Order of two Bloch levels at k = (1/2, 0, 1/2) in a body-centred tetragonal lattice with space group I4₁/amd

A particle in the infinite continuum has H = −∇² + V, with

V = −1.5 C₁
C₁ = cos x cos z − sin y sin z

The coordinates are the phases bᵢ·r of the conventional cell's reciprocal basis, so ∇² = ∂x² + ∂y² + 1.5∂z², with energies in units of ħ²b₁²/2m. Reciprocal vectors G = (h, j, l) have integer entries with h + j + l even, and |G|² = h² + j² + 1.5l².

At Bloch vector k = (1/2, 0, 1/2), sector A is even under (x, y, z) → (x, −y + π, z), and odd under (−x, −y, −z). Sector B is even under (−x, −y, −z) and (x, −y + π, z). Bound their lowest levels, E_A and E_B, and Δ = E_B − E_A.

Bounds are rounded outwards (lower ones down, upper ones up). Percentages and bounds on Δ come from the printed numbers.

Term by term V ≥ −(1.5×2) = −3, and subdividing the cell proves V ≥ v = −2.13.

Sector A has symmetrized waves of kinetic energy 0.625, 1.625, 2.625, …, of which ten are needed.

function | kinetic energy t | mean square
f₁ = sin(x/2 + z/2) | 0.625 | 1/2
f₂ = cos(x/2 − z/2) sin y | 1.625 | 1/4
f₃ = sin(3x/2 − z/2) | 2.625 | 1/2
f₄ = cos(3x/2 + z/2) sin y | 3.625 | 1/4
f₅ = sin(x/2 − 3z/2) | 3.625 | 1/2
f₆ = sin(x/2 + z/2) cos 2y | 4.625 | 1/4
f₇ = cos(x/2 + 3z/2) sin y | 4.625 | 1/4
f₈ = sin(3x/2 + 3z/2) | 5.625 | 1/2
f₉ = cos(3x/2 − 3z/2) sin y | 6.625 | 1/4
f₁₀ = sin(x/2 − 3z/2) cos 2y | 7.625 | 1/4

C₁f₁ = −(1/4) f₁ − (1/2) f₂ + (1/4) f₃ − (1/4) f₅ + (1/2) f₇ + (1/4) f₈
Vf₁ = 0.375 f₁ + 0.75 f₂ − 0.375 f₃ + 0.375 f₅ − 0.75 f₇ − 0.375 f₈
C₁f₂ = −(1/4) f₁ + (1/4) f₂ + (1/4) f₄ + (1/4) f₅ + (1/4) f₆ + (1/4) f₇ + (1/4) f₉ − (1/4) f₁₀
Vf₂ = 0.375 f₁ − 0.375 f₂ − 0.375 f₄ − 0.375 f₅ − 0.375 f₆ − 0.375 f₇ − 0.375 f₉ + 0.375 f₁₀

So f₁ has energy θ = 0.625 + 0.375 = 1, and squared couplings (after normalization) w₂ = 0.75²/2 = 0.28125, w₃ = 0.375² = 0.140625, w₅ = 0.375² = 0.140625, w₇ = 0.75²/2 = 0.28125 and w₈ = 0.375² = 0.140625. Orthogonal to f₁ and f₂, H ≥ t + v ≥ 2.625 − 2.13 = 0.495. So E = 0.01 is a lower bound if the Schur complement of H − E on f₁ and f₂ is nonnegative. Each other function lowers that by at most the product of its couplings over t + v − E, which leaves 1/2 × [[a, b], [b, c]], with
a = 0.99 − 0.140625/0.485 − 0.140625/1.485 − 0.28125/2.485 − 0.140625/3.485 ≥ 0.451
c = 0.62 − 0.2109375/1.485 − 0.140625/2.485 − 0.0703125/4.485 − 0.0703125/5.485 ≥ 0.392
|b| = |0.375 + 0.140625/1.485 − 0.140625/2.485| ≤ 0.414
As a > 0 and ac ≥ b², E_A ≥ 0.01. From above, f₁ + u f₂ has energy (1 + 0.75 u + 0.625 u²)/(1 + 0.5 u²), and u = −1.1 gives E_A ≤ 0.59.

Sector B starts at t = 0.625, 1.625, 2.625, …, of which ten are needed.

function | t | mean square
g₁ = cos(x/2 + z/2) | 0.625 | 1/2
g₂ = sin(x/2 − z/2) sin y | 1.625 | 1/4
g₃ = cos(3x/2 − z/2) | 2.625 | 1/2
g₄ = sin(3x/2 + z/2) sin y | 3.625 | 1/4
g₅ = cos(x/2 − 3z/2) | 3.625 | 1/2
g₆ = cos(x/2 + z/2) cos 2y | 4.625 | 1/4
g₇ = sin(x/2 + 3z/2) sin y | 4.625 | 1/4
g₈ = cos(3x/2 + 3z/2) | 5.625 | 1/2
g₉ = sin(3x/2 − 3z/2) sin y | 6.625 | 1/4
g₁₀ = cos(x/2 − 3z/2) cos 2y | 7.625 | 1/4

C₁g₁ = (1/4) g₁ + (1/2) g₂ + (1/4) g₃ + (1/4) g₅ − (1/2) g₇ + (1/4) g₈
Vg₁ = −0.375 g₁ − 0.75 g₂ − 0.375 g₃ − 0.375 g₅ + 0.75 g₇ − 0.375 g₈
C₁g₂ = (1/4) g₁ − (1/4) g₂ + (1/4) g₄ − (1/4) g₅ − (1/4) g₆ − (1/4) g₇ + (1/4) g₉ + (1/4) g₁₀
Vg₂ = −0.375 g₁ + 0.375 g₂ − 0.375 g₄ + 0.375 g₅ + 0.375 g₆ + 0.375 g₇ − 0.375 g₉ − 0.375 g₁₀

Here θ = 0.625 − 0.375 = 0.25, and w₂ = 0.75²/2 = 0.28125, w₃ = 0.375² = 0.140625, w₅ = 0.375² = 0.140625, w₇ = 0.75²/2 = 0.28125 and w₈ = 0.375² = 0.140625. Keeping g₁ and g₂, with E = −0.28 below 2.625 − 2.13:
a = 0.53 − 0.140625/0.775 − 0.140625/1.775 − 0.28125/2.775 − 0.140625/3.775 ≥ 0.13
c = 1.14 − 0.2109375/1.775 − 0.140625/2.775 − 0.0703125/4.775 − 0.0703125/5.775 ≥ 0.943
|b| = |−0.375 + 0.140625/1.775 − 0.140625/2.775| ≤ 0.347
As a > 0 and ac ≥ b², E_B ≥ −0.28. From above, g₁ + u g₂ has energy (0.25 − 0.75 u + u²)/(1 + 0.5 u²), and u = 0.4 gives E_B ≤ 0.11.

So far −0.87 ≤ Δ ≤ 0.1, which leaves the order open. Now let P project on a sector's n functions of least kinetic energy, listed above or not. Ritz's upper bound ignores the rest. Schur's lower bound keeps the couplings to them, but lowers V to −2.13 among them. Aronszajn's lowers W = V + 2.13 ≥ 0 to WP(PWP)⁻¹PW, and also bounds the second level, which Temple's inequality needs.

sector | n | Ritz (upper) | Schur | Aronszajn | Temple | (upper − best lower)/splitting | time
A | 1 | 1.00 | −0.71 | −0.58 | no bound | 355% | 5 ms
A | 3 | 0.54 | 0.15 | 0.24 | −0.72 | 67% | 5 ms
A | 7 | 0.407 | 0.340 | 0.346 | 0.117 | 14% | 4 ms
A | 17 | 0.3649 | 0.3621 | 0.3623 | 0.3399 | 0.58% | 5 ms
A | 41 | 0.362719 | 0.362707 | 0.362707 | 0.362495 | 0.0027% | 7 ms
A | 92 | 0.36270850 | 0.36270848 | 0.36270848 | 0.36270813 | 4.5×10⁻⁶% | 19 ms
B | 1 | 0.25 | −0.85 | −0.68 | no bound | 209% | 5 ms
B | 3 | 0.06 | −0.18 | −0.15 | −0.55 | 47% | 4 ms
B | 7 | −0.052 | −0.098 | −0.095 | −0.159 | 9.7% | 4 ms
B | 17 | −0.0809 | −0.0830 | −0.0829 | −0.0922 | 0.45% | 5 ms
B | 41 | −0.0826172 | −0.0826223 | −0.0826222 | −0.0826753 | 0.0011% | 8 ms

Hence −0.44533070 ≤ Δ ≤ −0.44532568, and B is lower. Among all the levels at this k (uncertified), E_A is band 2 and E_B is band 1.

First-order perturbation theory gives Δ = −0.75. Second order gives 1 − 0.28125/1 − 0.140625/2 − 0.140625/3 − 0.28125/4 − 0.140625/5 ≈ 0.503 for A, which is provably too high, by about 32% of |Δ|. For B it gives 0.25 − 0.28125/1 − 0.140625/2 − 0.140625/3 − 0.28125/4 − 0.140625/5 ≈ −0.247, which is provably too low, by about 37% of |Δ|.

Against E_B ≈ −0.0826, at n = 7 the Ritz value, −0.0525, is 0.0301 too high and the Schur bound, −0.0979, is 0.0153 too low. The omitted part of the state has mean kinetic energy 6.0 and mean potential −0.2 (uncertified), where the bound assumes −2.13. Giving every omitted function the least of their kinetic energies, 5.625, makes the Schur bound −0.1038, which multiplies its error by 1.4. Using the floor −3 instead makes the Schur bound −0.1112, which multiplies its error by 1.9.